Casimir bounds for spins 1/2 and 2 on a 7-site fragment of the triangular lattice

Sites 1, 2, 4, 6 have spin s = 1/2; sites 3, 5, 7 have spin s = 2. H = Σ J Sᵢ·Sⱼ over 8 bonds:
J = 2 on 6–7
J = 1 on 1–2, 1–4, 1–5, 2–3, 2–5, 4–5, 5–6
Bound E₀, the lowest of its 2000 energies, by splitting H into solvable pieces.

Bounds are rounded outwards (lower ones down, upper ones up). Gaps, the slack and its shares come from the printed numbers.

If H is a sum of pieces, E₀ is at least the sum of their lowest eigenvalues. S(A) sums the spins on the sites A, so S(A)² = Σ s(s+1) + 2Σ Sᵢ·Sⱼ. Two such spins of sizes a and b, coupled to c (written a ⊗ b → c), have S(A)·S(B) = [c(c+1) − a(a+1) − b(b+1)]/2.

Minimizing each bond, E₀ ≥ −2×(1/2)×(1/2 + 1) − 5×(1/2)×(2 + 1) − 2×(1/2)×(2 + 1) = −12. That would need S₁·S(2,4,5) = −2×0.75 − 1.5 = −3, below its minimum −2.

A star is a site with some of its neighbours. A linear program shares the couplings among stars:
  S₁·S(2,4,5) ≥ −(1/2)×(3 + 1) = −2
  S₂·S(3,5) ≥ −(1/2)×(4 + 1) = −2.5
  S₆·S(5,7) ≥ −(1/2)×(4 + 1) = −2.5
  S₄·S₅ ≥ −(1/2)×(2 + 1) = −1.5
  S₆·S₇ ≥ −(1/2)×(2 + 1) = −1.5
Pairs in several pieces get their full J: 2×1 = 2 on 6–7. So E₀ ≥ −2 − 2.5 − 2.5 − 1.5 − 1.5 = −10. No weights do better: ⟨Sᵢ·Sⱼ⟩ = −0.25 on 1–2, 1–4; −1.5 on 1–5, 2–3, 4–5, 6–7; −1 on 2–5, 5–6 obeys all such inequalities at this energy. But it makes S(1,4,5)² = 7.5 + 2×(−0.25 − 2×1.5) = 1, below its minimum 2.

Adding triangles:
  S₂·S(1,3,5) ≥ −(1/2)×(9/2 + 1) = −2.75
  0.5 S(1,4,5)² ≥ 0.5×1×2 = 1
  S₆·S(5,7) ≥ −(1/2)×(4 + 1) = −2.5
  S₆·S₇ ≥ −(1/2)×(2 + 1) = −1.5
Pairs in several pieces get their full J: 2×1 = 2 on 6–7. Subtract the squares' s(s+1) terms, 1×0.75 + 0.5×6 = 3.75. So E₀ ≥ −2.75 + 1 − 2.5 − 1.5 − 3.75 = −9.5. Bicliques such as S(1,5)·S(2,4) gain nothing.

S(A)², S(B)² and S(A)·S(B) commute, so mixed pieces are solvable too, bonded or not:
  S₂·S(1,3,5) + 0.06 S(1,3,5)² is least at 1/2 ⊗ 7/2 → 3: (−2.25) + 0.06×15.75 = −1.305
  −0.12 S₃·S(1,5) + 0.05 S(1,5)² is least at 2 ⊗ 3/2 → 7/2: −0.12×3 + 0.05×3.75 = −0.1725
  0.78 S₅·S(1,4) + 0.5 S(1,4)² is least at 2 ⊗ 1 → 1: 0.78×(−3) + 0.5×2 = −1.34
  S₆·S(5,7) ≥ −(1/2)×(4 + 1) = −2.5
  0.22 S₄·S₅ ≥ −0.22×(1/2)×(2 + 1) = −0.33
  S₆·S₇ ≥ −(1/2)×(2 + 1) = −1.5
Pairs in several pieces get their full J: 0.12 − 0.12 = 0 on 1–3, 3–5; 0.78 + 0.12 + 0.1 = 1 on 1–5; 0.78 + 0.22 = 1 on 4–5; 2×1 = 2 on 6–7. Subtract the squares' s(s+1) terms, 1.11×0.75 + 0.17×6 = 1.8525. So E₀ ≥ −1.305 − 0.1725 − 1.34 − 2.5 − 0.33 − 1.5 − 1.8525 = −9.

Any state's mean energy bounds E₀ from above. A collinear state with 3, 5, 7 down frustrates 1–2, 1–4 and gives −2 − 5×1 + 2×0.25 = −6.5. In a coupled state Sᵢ acts as gᵢS(A) (projection theorem), with g = 1 at first. Joining A to B adds the energy K times the product S(A)·S(B), where K = Σ J gᵢgⱼ over the bonds between them:
  Align S(1,4) to 1: g = 1/2, inner bonds 1×0.25 = 0.25.
  S(1,4) with S₅, 1 ⊗ 2 → 1: product (2 − 2 − 6)/2 = −3, K = 2×1×(1/2) = 1, energy −3; g scales by (2 − 3)/2 = −1/2 and 3/2.
  S(1,4,5) with S₇, 1 ⊗ 2 → 3: product (12 − 2 − 6)/2 = 2, K = 0, energy 0; g scales by (2 + 2)/12 = 1/3 and 2/3.
  S(1,4,5,7) with S₆, 3 ⊗ 1/2 → 5/2: product (8.75 − 12 − 0.75)/2 = −2, K = 1×(1/2) + 2×(2/3) = 11/6, energy −11/3; g scales by (12 − 2)/8.75 = 8/7 and −1/7.
  S(1,4,5,6,7) with S₃, 5/2 ⊗ 2 → 9/2: product (24.75 − 8.75 − 6)/2 = 5, K = 0, energy 0; g scales by (8.75 + 5)/24.75 = 5/9 and 4/9.
  S(1,3…7) with S₂, 9/2 ⊗ 1/2 → 4: product (20 − 24.75 − 0.75)/2 = −2.75, K = 1×(−10/189) + 1×(4/9) + 1×(20/63) = 134/189, energy −737/378.
So E₀ ≤ 0.25 − 3 − 11/3 − 737/378 = −6325/756, with S = 4.

method | certified E₀ | relative gap to −8.6501
8 bonds | ≥ −12.0000 | 39%
+ 21 stars | ≥ −10.0000 | 16%
+ 2 triangles | ≥ −9.5000 | 9.8%
+ 1 biclique | ≥ −9.5000 | 9.8%
6 pieces as above | ≥ −9.0000 | 4.0%
SDP, ⟨O†O⟩ ≥ 0 for O linear in the spins (21 moments, <0.1 s) | ≥ −13.3603 | 54%
SDP, O quadratic (174 moments, <0.1 s) | ≥ −8.6654 | 0.18%
collinear | ≤ −6.5000 | 25%
coupled | ≤ −8.3664 | 3.3%
diagonalization (blocks ≤ 62, <0.1 s) | −8.6502 to −8.6501 | 0

Uncertified ⟨Sᵢ·Sⱼ⟩ in the ground state (coupled state in brackets): 0.19 (0.15) on 1–2, 0.25 (0.25) on 1–4, −1.48 (−1.50) on 1–5, −1.31 (−1.22) on 2–3, −1.08 (−0.87) on 2–5, −1.46 (−1.50) on 4–5, −0.94 (−1.00) on 5–6, −1.41 (−1.33) on 6–7. The last split's slack, −8.6501 + 9 = 0.3499, divides among its pieces by how far their means in that state (from unrounded correlations) exceed their minima:
piece | mean | minimum | share
S₆·S(5,7) | −2.344 | −2.5 | 45%
S₆·S₇ | −1.409 | −1.5 | 26%
0.78 S₅·S(1,4) + 0.5 S(1,4)² | −1.296 | −1.34 | 13%
−0.12 S₃·S(1,5) + 0.05 S(1,5)² | −0.135 | −0.1725 | 11%
S₂·S(1,3,5) + 0.06 S(1,3,5)² | −1.292 | −1.305 | 4%
0.22 S₄·S₅ | −0.3216 | −0.33 | 2%
Rounding makes the shares total 101%.

Diagonalization finds S = 4 for the ground state. It puts other total spins, led by 3, above −8.4060, so at least 0.2441 higher.